Lehmann's and Ritz's bounds from two functions for a well between two plateaus

(a) A particle on the line has H = −d²/dx² + V with V = 4 tanh⁴x − tanh x (ħ²/2m = 1). E₀ < E₁ < … are its levels. Enclose E₀ and E₁ with 2 × 2 matrices.
(b) As in (a), with V = 20 tanh⁴x − tanh x.

Bounds, including those on roots, are rounded outwards (lower ones down, upper ones up). Percentage gaps come from the rounded numbers as printed.

(a) Put t = tanh x ∈ (−1, 1), so that t′ = 1 − t² and V = 4t⁴ − t, which tends to 5 on the left and 3 on the right.

Let E₂ mean the edge of the continuum if there is no third level. The Rosen–Morse potential V₀ = 88t²/9 − 8t/9 has levels eₙ = 88/9 − (8/3 − n)² − (16/81)/(8/3 − n)² while 8/3 − n > 2/3, and a continuum from 80/9. Since
  V − V₀ + 53/9 = 4t⁴ − 88t²/9 − t/9 + 53/9 = (1 − t)[(t + 1)[4(t + 1)(1 − t) + 16/9] + 1/9] ≥ 0
min–max gives E₂ ≥ 80/9 − 53/9 = 3.

Put K = H − 3, and take χ₁ = φ = e^(x/2) (sech x)^(2/3) and χ₂ = tφ. Then Kχ₁ = (4t⁴ − 10t²/9 − t/3 − 31/12)φ and Kχ₂ = (4t⁵ − 40t³/9 + 2t²/3 + 3t/4 − 1)φ. Averaging over the normalized φ², (n + 4/3)⟨tⁿ⁺¹⟩ = n⟨tⁿ⁻¹⟩ + ⟨tⁿ⟩, so ⟨t⟩ = 3/4, ⟨t²⟩ = 3/4, ⟨t³⟩ = 27/40, ⟨t⁴⟩ = 27/40, ⟨t⁵⟩ = 81/128, ⟨t⁶⟩ = 81/128, ⟨t⁷⟩ = 1701/2816, ⟨t⁸⟩ = 1701/2816, ⟨t⁹⟩ = 6561/11264 and ⟨t¹⁰⟩ = 6561/11264. Then
  A₁₁ = (χ₁, Kχ₁) = ⟨4t⁴ − 10t²/9 − t/3 − 31/12⟩ = 27/10 − 5/6 − 1/4 − 31/12 = −29/30
  A₁₂ = (χ₁, Kχ₂) = ⟨4t⁵ − 40t³/9 + 2t²/3 + 3t/4 − 1⟩ = 81/32 − 3 + 1/2 + 9/16 − 1 = −13/32
  A₂₂ = (χ₂, Kχ₂) = ⟨4t⁶ − 40t⁴/9 + 2t³/3 + 3t²/4 − t⟩ = 81/32 − 3 + 9/20 + 9/16 − 3/4 = −33/160
  B₁₁ = (Kχ₁, Kχ₁) = ⟨16t⁸ − 80t⁶/9 − 8t⁵/3 − 1574t⁴/81 + 20t³/27 + 158t²/27 + 31t/18 + 961/144⟩ = 1701/176 − 45/8 − 27/16 − 787/60 + 1/2 + 79/18 + 31/24 + 961/144 = 1839/880
  B₁₂ = (Kχ₁, Kχ₂) = ⟨16t⁹ − 200t⁷/9 + 4t⁶/3 − 194t⁵/81 − 88t⁴/27 + 563t³/54 − 31t²/36 − 77t/48 + 31/12⟩ = 6561/704 − 4725/352 + 27/32 − 97/64 − 11/5 + 563/80 − 31/48 − 77/64 + 31/12 = 2803/3520
  B₂₂ = (Kχ₂, Kχ₂) = ⟨16t¹⁰ − 320t⁸/9 + 16t⁷/3 + 2086t⁶/81 − 376t⁵/27 − 56t⁴/9 + 89t³/9 − 37t²/48 − 3t/2 + 1⟩ = 6561/704 − 945/44 + 567/176 + 1043/64 − 141/16 − 21/5 + 267/40 − 37/64 − 9/8 + 1 = 1127/3520
and the overlaps are S = [[1, 3/4], [3/4, 3/4]]. A is negative definite, with determinant 879/25600.

Write E = 3 − s. Ritz's det(A + sS) = 0 is 4800s² − 8240s + 879 = 0, with roots of at least 1.6 and 0.11. Lehmann's det(B + sA) = 0 is 1276308s² − 3476044s + 1300209 = 0, with roots of at most 2.28 and 0.45. The latter is Ritz's method for 1/K on the vectors Kχ, and gives lower bounds on E₀ and E₁, since K has no third negative level.

So 0.72 ≤ E₀ ≤ 1.40 and 2.55 ≤ E₁ ≤ 2.89, gaps of 35% and 18% of the numerical spacing. The uncertified numerical values are 0.932 and 2.854.

(b) Put t = tanh x ∈ (−1, 1), so that t′ = 1 − t² and V = 20t⁴ − t, which tends to 21 on the left and 19 on the right.

The Rosen–Morse potential V₀ = 20t² − t has levels eₙ = 20 − (4 − n)² − (1/4)/(4 − n)² while 4 − n > √2/2, and a continuum from 19. Since
  V − V₀ + 5 = 20t⁴ − 20t² + 5 = 20(t² − 1/2)² ≥ 0
min–max gives E₂ ≥ 255/16 − 5 = 175/16 > 43/4.

Put K = H − 43/4, and take χ₁ = φ = e^(x/2) sech³x and χ₂ = tφ. Then Kχ₁ = (20t⁴ − 12t² + 2t − 8)φ and Kχ₂ = (20t⁵ − 20t³ + 3t² − 1)φ. Averaging over the normalized φ², (n + 6)⟨tⁿ⁺¹⟩ = n⟨tⁿ⁻¹⟩ + ⟨tⁿ⟩, so ⟨t⟩ = 1/6, ⟨t²⟩ = 1/6, ⟨t³⟩ = 1/16, ⟨t⁴⟩ = 1/16, ⟨t⁵⟩ = 1/32, ⟨t⁶⟩ = 1/32, ⟨t⁷⟩ = 7/384, ⟨t⁸⟩ = 7/384, ⟨t⁹⟩ = 3/256 and ⟨t¹⁰⟩ = 3/256. Then
  A₁₁ = (χ₁, Kχ₁) = ⟨20t⁴ − 12t² + 2t − 8⟩ = 5/4 − 2 + 1/3 − 8 = −101/12
  A₁₂ = (χ₁, Kχ₂) = ⟨20t⁵ − 20t³ + 3t² − 1⟩ = 5/8 − 5/4 + 1/2 − 1 = −9/8
  A₂₂ = (χ₂, Kχ₂) = ⟨20t⁶ − 20t⁴ + 3t³ − t⟩ = 5/8 − 5/4 + 3/16 − 1/6 = −29/48
  B₁₁ = (Kχ₁, Kχ₁) = ⟨400t⁸ − 480t⁶ + 80t⁵ − 176t⁴ − 48t³ + 196t² − 32t + 64⟩ = 175/24 − 15 + 5/2 − 11 − 3 + 98/3 − 16/3 + 64 = 577/8
  B₁₂ = (Kχ₁, Kχ₂) = ⟨400t⁹ − 640t⁷ + 100t⁶ + 80t⁵ − 96t⁴ + 166t³ − 12t² − 2t + 8⟩ = 75/16 − 35/3 + 25/8 + 5/2 − 6 + 83/8 − 2 − 1/3 + 8 = 139/16
  B₂₂ = (Kχ₂, Kχ₂) = ⟨400t¹⁰ − 800t⁸ + 120t⁷ + 400t⁶ − 160t⁵ + 9t⁴ + 40t³ − 6t² + 1⟩ = 75/16 − 175/12 + 35/16 + 25/2 − 5 + 9/16 + 5/2 − 1 + 1 = 137/48
and the overlaps are S = [[1, 1/6], [1/6, 1/6]]. A is negative definite, with determinant 275/72.

Write E = 43/4 − s. Ritz's det(A + sS) = 0 is 4s² − 47s + 110 = 0, with roots of at least 8.523 and 3.226. Lehmann's det(B + sA) = 0 is 1760s² − 22142s + 60081 = 0, with roots of at most 8.621 and 3.96.

So 2.129 ≤ E₀ ≤ 2.227 and 6.790 ≤ E₁ ≤ 7.524, gaps of 1.9% and 14% of the numerical spacing. The uncertified numerical values are 2.1843 and 7.2639.